Four electrons in a harmonic trap with a barrier, in one dimension

Four electrons (ħ = m = 1) move in the continuum on the whole line, in the potential v(x) = 0.25x² + exp(−x²). They have the softened Coulomb repulsion w(r) = 0.5/√(r² + 0.25). E is the lowest singlet, and E′ the lowest triplet.

Bounds, including those on v, orbital energies and Onsager's cost, are rounded outwards (lower ones down, upper ones up). Gaps and the percentage recovered come from the printed numbers.

Cutting the line at ±7 with Neumann conditions can only lower E, and v ≥ 12.250 outside. With one, two, three or four electrons out there, their repulsion dropped and the rest bounded as below, the energy is at least 4.220 + 12.250 = 16.470, 2.272 + 2 × 12.250 = 26.772, 0.926 + 3 × 12.250 = 37.676 or 4 × 12.250 = 49.000. So a lower bound for |x| < 7 holds on the whole line, up to 16.470.

Inside the cuts, orbitals 1 to 5 have energies of at least 0.926, 1.295, 2.020, 2.658, 3.351. Dropping w gives E ≥ 2 × 0.926 + 2 × 1.295 = 4.442.

Onsager: w is positive definite, so the four electrons with countercharges 0.9, 0.8, 0.8 and 0.9 at −1.75, −0.75, 0.75 and 1.75 have energy ≥ 0, self-terms included. In place of their repulsion, v gains 0.9w(|x + 1.75|) + 0.8w(|x + 0.75|) + 0.8w(|x − 0.75|) + 0.9w(|x − 1.75|), at a cost of ½(4 + 0.9² + 0.8² + 0.8² + 0.9²)w(0) + 1.44w(1) + 0.64w(1.5) + 1.44w(2.5) + 0.81w(3.5) ≤ 4.694. The new levels inside the cuts give E ≥ 2 × 2.418 + 2 × 2.712 − 4.694 = 5.566, recovering 53% of w's effect (about 2.11).

A preliminary trial state gives E ≤ 6.56. Bazley's inequality w ≥ P[P(w + c)⁻¹P]⁻¹P − c holds for any projection P and shift c > 0. If P keeps the orbital products with energy under the cutoff 6.56 + 6c, all others stay at or above 6.56, and a finite matrix gives the bound. Projected singly, the pairs in the orbitals (1,1,2,2), even or odd under exchange, would trade means for harmonic means:
pair | number | ⟨w⟩ | 1/⟨1/(w + 0.2)⟩ − 0.2
(1,1) even | 1 | 0.481 | 0.388
(1,2) odd | 3 | 0.411 − 0.169 ≈ 0.242 | 0.220
(1,2) even | 1 | 0.411 + 0.169 ≈ 0.580 | 0.493
(2,2) even | 1 | 0.421 | 0.306
First order is about 4.442 + 0.481 + 3 × 0.242 + 0.580 + 0.421 ≈ 6.650. The cutoff 7.76 keeps 22 singlets and gives 6.493. The best trial state's main configurations in the first eight orbitals have these uncertified weights.
orbitals | energy | in that matrix's lowest state | in the best trial state
(1,1,2,2) | 2 × 0.926 + 2 × 1.295 = 4.442 | 0.9404 | 0.9311
(1,2,2,3) | 0.926 + 2 × 1.295 + 2.020 = 5.536 | 0.0315 | 0.0325
(1,1,2,4) | 2 × 0.926 + 1.295 + 2.658 = 5.805 | 0.0232 | 0.0268
(1,1,3,3) | 2 × 0.926 + 2 × 2.020 = 5.892 | 0.0031 | 0.0040
(1,2,2,5) | 0.926 + 2 × 1.295 + 3.351 = 6.867 | 0.0006 | 0.0009
(2,2,3,3) | 2 × 1.295 + 2 × 2.020 = 6.630 | 0.0005 | 0.0008
(1,2,3,4) | 0.926 + 1.295 + 2.020 + 2.658 = 6.899 | 0.0005 | 0.0007
all others | – | 0.0002 | 0.0032

Rayleigh–Ritz with walls at ±7 gives upper bounds, and gaps are relative to w's effect, 2.11.
c | cutoff | Neumann states | lower | upper | gap | time
0.2 | 7.76 | 22 | 6.493 | 6.560 | 3.2% | 30 ms
0.5 | 9.56 | 63 | 6.527 | 6.552 | 1.2% | 50 ms
1 | 12.56 | 242 | 6.5426 | 6.5491 | 0.31% | 90 ms
2 | 18.56 | 1372 | 6.5470 | 6.5484 | 0.066% | 1.1 s
At the fixed cutoff 12.56, c = 0.05 gives 6.5308, c = 0.5 gives 6.5395, c = 1 gives 6.5426 and c = 1.1 gives only the omitted states' 12.56 − 6 × 1.1 = 5.96. Altogether 6.5470 ≤ E ≤ 6.5484.

The same method encloses the other states.
state | bound without w (inside the cuts) | main orbitals and weight | lower | upper | minus E
lowest triplet | 5.167 | (1,1,2,3), 94% | 7.1316 | 7.1339 | [0.5832, 0.5869]
lowest quintet | 6.899 | (1,2,3,4), 97% | 8.41177 | 8.41255 | [1.86337, 1.86555]
The ratio of the quintet's excitation energy to the triplet's lies in [3.174, 3.199].

Other repulsions give:
w | E | E′ − E
0.05/√(r² + 0.25) | [4.66265, 4.66274] | [0.71030, 0.71047]
0.125/√(r² + 0.25) | [4.98790, 4.98827] | [0.68827, 0.68895]
0.25/√(r² + 0.25) | [5.5194, 5.5206] | [0.65223, 0.65441]
0.75/√(r² + 0.25) | [7.5225, 7.5313] | [0.5120, 0.5288]